Bound states of a network with three attractive vertices and two leads

The wires are AB, AD, BC, CF, DE, DF, EF of length 1. Half-infinite leads start at D and E. A continuous ψ has the energy ∫ψ′² + Σαψ(vertex)², with α = −1 at A, C and E; α = 0 at D and F; α = 2 at B. Count the levels λ = −κ² below the continuum, and bound them.

Bounds on λ and κ are rounded outwards (lower ones down, upper ones up), and for the supersolution κ coth κℓ is rounded down and κ/sinh κℓ up. Percentages and factors come from the printed bounds, and are rounded up.

For given vertex values, named after the vertices, the least energy is approached with ψ linear on the wires and nearly constant on the leads:

A² + 4B² + C² + 3D² + E² + 3F² − 2AB − 2AD − 2BC − 2CF − 2DE − 2DF − 2EF
= (A − B − D)² + 3(B − C/3 − D/3)² + (2/3)(C − D/2 − 3F/2)² + (3/2)(D − 2E/3 − F)² + (1/3)(E − 6F)² − 12F².

With one negative square, there is exactly one negative level.

Cutting every wire at its midpoint lowers all levels, and forcing ψ = 0 at a vertex's neighbours raises the lowest. Either way, each attractive vertex is left at the centre of a star, whose κ solves one equation.

vertex | cut star | pinned star
A, C | κ[2 tanh(κ/2)] = 1, κ ≤ 1.044 | unbound: Σ1/ℓ = 2 ≥ 1
E | κ[1 + 2 tanh(κ/2)] = 1, κ ≤ 0.624 | unbound: Σ1/ℓ = 2 ≥ 1

So λ₁ ≥ −1.09. No pinned star binds, though the network does.

For given vertex values, the least energy plus κ²∫ψ² is a quadratic form. Its matrix Q has the diagonal α + κ×(leads) + Σκ coth κℓ and the off-diagonals −κ/sinh κℓ. At κ = 0.48, (κ coth κℓ, κ/sinh κℓ) is (1.075, 0.963) for ℓ = 1. Rounded down and applied to (54, 26, 58, 38, 48, 43), Q gives

A: 1.150×54 − 0.963×(26 + 38) = 0.468
B: 4.150×26 − 0.963×(54 + 58) = 0.044
C: 1.150×58 − 0.963×(26 + 43) = 0.253
D: 3.705×38 − 0.963×(54 + 48 + 43) = 1.155
E: 1.630×48 − 0.963×(38 + 43) = 0.237
F: 3.225×43 − 0.963×(58 + 38 + 48) = 0.003

Such a positive vector with no negative row (a supersolution) makes Q positive semidefinite, so λ₁ ≥ −0.2304. In general Q has one negative pivot for each level below −κ². Take the pivots from A to F.

At κ = 0.473 they are 1.15, 3.34, 0.869, 2.62, 1.27, 0.0053, and at 0.472 the negative one is F's −0.0035, so −0.22373 ≤ λ₁ ≤ −0.22278.

Against that upper bound, κ² of the deepest cut star overstates the binding energy by at most a factor of 4.9, and the supersolution, with κ set just above the numerical ground state's, overstates it by at most 3.5%.

With R the inverse of the zero-energy form's matrix, changing one α by −1/Rᵥᵥ makes that form singular, and a level passes through zero.

vertex | α | Rᵥᵥ | the count becomes
A | −1 | 2/3 | 2 for α < −5/2
B | 2 | 1/4 | 2 for α < −2
C | −1 | 2/3 | 2 for α < −5/2
D | 0 | −1/12 | 0 for α ≥ 12
E | −1 | 0 | 1 for every α
F | 0 | −1/12 | 0 for α ≥ 12